Relaxation rate of a facilitated spin chain

In equilibrium the sites of an infinite chain independently hold 0 or 1, with probabilities 1/5 and 4/5. Site i is redrawn at rate 1 if all of {i + 1, i + 3} are 1, and is frozen otherwise. Bound the generator's gap Δ.

All bounds are rounded outwards (lower ones down, upper ones up). The percentage width comes from the printed bounds, as does the percentage after “at least”, which is rounded down.

Minus the generator is H = Σhᵢ, where hᵢ = g(1 − average over site i), and the rate g depends on the context, which is written with a dot for that site. A site with 111 on its right is always mobile, so that string can spread to free any site, and only constants are invariant.

On 2 free sites (in parentheses) between fixed ones, the nonzero blocks of H are
(00,01)101 (and 4 more with this spectrum): [[4,−4], [−1,1]]/5, eigenvalues 0, 1
(00,01,10,11)111: [[4,−4,0,0], [−1,5,0,−4], [0,0,4,−4], [0,−1,−1,2]]/5, characteristic polynomial x(x − 1)(5x² − 10x + 4), eigenvalues 0, (5 − √5)/5, 1, (5 + √5)/5

On 3 free sites, the nonzero blocks of H are
(000,001)101 (and 8 more with this spectrum): [[4,−4], [−1,1]]/5, eigenvalues 0, 1
(000,001,010,011,100,101,110,111)111: [[4,−4,0,0,0,0,0,0], [−1,5,0,−4,0,0,0,0], [0,0,8,−4,0,0,−4,0], [0,−1,−1,6,0,0,0,−4], [0,0,0,0,4,−4,0,0], [0,0,0,0,−1,5,0,−4], [0,0,−1,0,0,0,5,−4], [0,0,0,−1,0,−1,−1,3]]/5, characteristic polynomial x(x − 1)²(5x² − 10x + 4)(25x³ − 100x² + 115x − 32), eigenvalues 0, 0.409, (5 − √5)/5, 1 (×2), (5 + √5)/5, …
(001,011,101,111)110: [[4,−4,0,0], [−1,5,0,−4], [0,0,4,−4], [0,−1,−1,2]]/5, characteristic polynomial x(x − 1)(5x² − 10x + 4), eigenvalues 0, (5 − √5)/5, 1, (5 + √5)/5
(010,011,110,111)101: [[8,−4,−4,0], [−1,5,0,−4], [−1,0,5,−4], [0,−1,−1,2]]/5, eigenvalues 0, 1 (×2), 2

Upper bounds. A test function Σₓe^(ikx)uₓ gives Δ ≤ f/S, its Dirichlet form over its variance, per site. Below, [w] is 1 where the string w occurs and 0 elsewhere. For u = [000000] at k = 0, f sums probability × rate × |change|² over one direction of each move that contributes: 00000(1→0)101 64/1953125 × 1/5 × 1; 00000(1→0)111 256/1953125 × 1/5 × 1. S is the Fourier sum of the covariances at all distances, and both come from unrounded values. The best few distinct bounds from each length of string, with k the best multiple of π/2 or π/3 for each u:
u | mean | covariance at distance 0, 1, … | k | S | f | Δ ≤
[0] | 1/5 | 4/25 | 0 | 4/25 | 64/625 | 16/25
[00] | 1/25 | 24/625, 4/625 | 0 | 32/625 | 64/3125 | 2/5
[10] | 4/25 | 84/625, −16/625 | π | 116/625 | 256/3125 | 64/145
[000] | 1/125 | 124/15625, 24/15625, 4/15625 | 0 | 36/3125 | 64/15625 | 16/45
[100] | 4/125 | 484/15625, −16/15625, −16/15625 | π/2 | 516/15625 | 256/15625 | 64/129
[0000] | 1/625 | 0.00160, 0.000317, 24/390625, 4/390625 | 0 | 928/390625 | 64/78125 | 10/29
[00000] | 1/3125 | 0.000320, 0.0000639, 0.0000127, 2.46×10⁻⁶, … | 0 | 0.000479 | 64/390625 | 0.343
[000000] | 1/15625 | 0.0000640, 0.0000128, 2.56×10⁻⁶, 5.08×10⁻⁷, … | 0 | 23424/244140625 | 64/1953125 | 125/366
Optimizing u on 2, 3, 7, 9 sites (2, 4, 64, 256 parameters, 0.4 s) gives Δ ≤ 0.391, 0.307, 0.177, 0.155.

Lower bounds. Let εₘ be the least nonzero level of m consecutive terms with the worst fixed boundary. Terms more than 3 apart commute, so their products are ≥ 0, and ‖h‖ ≤ 1. Squaring the block and adding its translates, as Knabe did, then gives Δ ≥ (mεₘ − 3²)/(m − 3), which no length below makes positive. More flexibly, a semidefinite program makes Σᵢⱼhᵢhⱼ/(m − |i − j|) − γΣhᵢ/m + Y⊗1 − 1⊗Y ≥ 0 on the block, where Y acts on the excited states of m − 1 terms, within each class of strings that they connect. Over all translates Y cancels and only distant products are missing, so H² ≥ γH and Δ ≥ γ.
m | largest matrix | εₘ ≥ | that boundary | unknowns in Y | γ | seconds
4 | 16 | 0.3176 | …111 | 49 | fails (≈ −0.13) | 0.04
5 | 32 | 0.2524 | …111 | 215 | fails (≈ −0.0027) | 0.09
6 | 64 | 0.2166 | …111 | 896 | 0.0194 | 1
7 | 128 | 0.1936 | …111 | 3652 | 0.0695 | 15
8 | 256 | 0.1765 | …111 | – | not run | 0.1
9 | 512 | 0.1638 | …111 | – | not run | 0.4

What mattered at m = 6. Each version of that inequality is limited by a worst block state (uncertified), whose products at distance 0, 1, … add up to about the best γ, in units of its energy. With Y = 0 it has 15, 29, 20, 11, 15, 10% of its energy on successive terms, whereas Y forces equal shares.
version | % of its energy in the leading contexts | products by distance | γ
Y = 0 | ·111: 93, ·101: 7 | 1.000, −0.560, 0.061, −0.690, 0.040, 0.001 | none
no products beyond distance 3 | ·111: 90, ·101: 10 | 1.000, −0.446, 0.048, −0.681 | none
full | ·111: 89, ·101: 11 | 1.0000, −0.4164, 0.0423, −0.6476, 0.0381, 0.0031 | 0.0194

So 0.0695 ≤ Δ ≤ 0.155, a width of 55% of the upper bound. The level ε₉ exceeds Δ by at least 5.6%.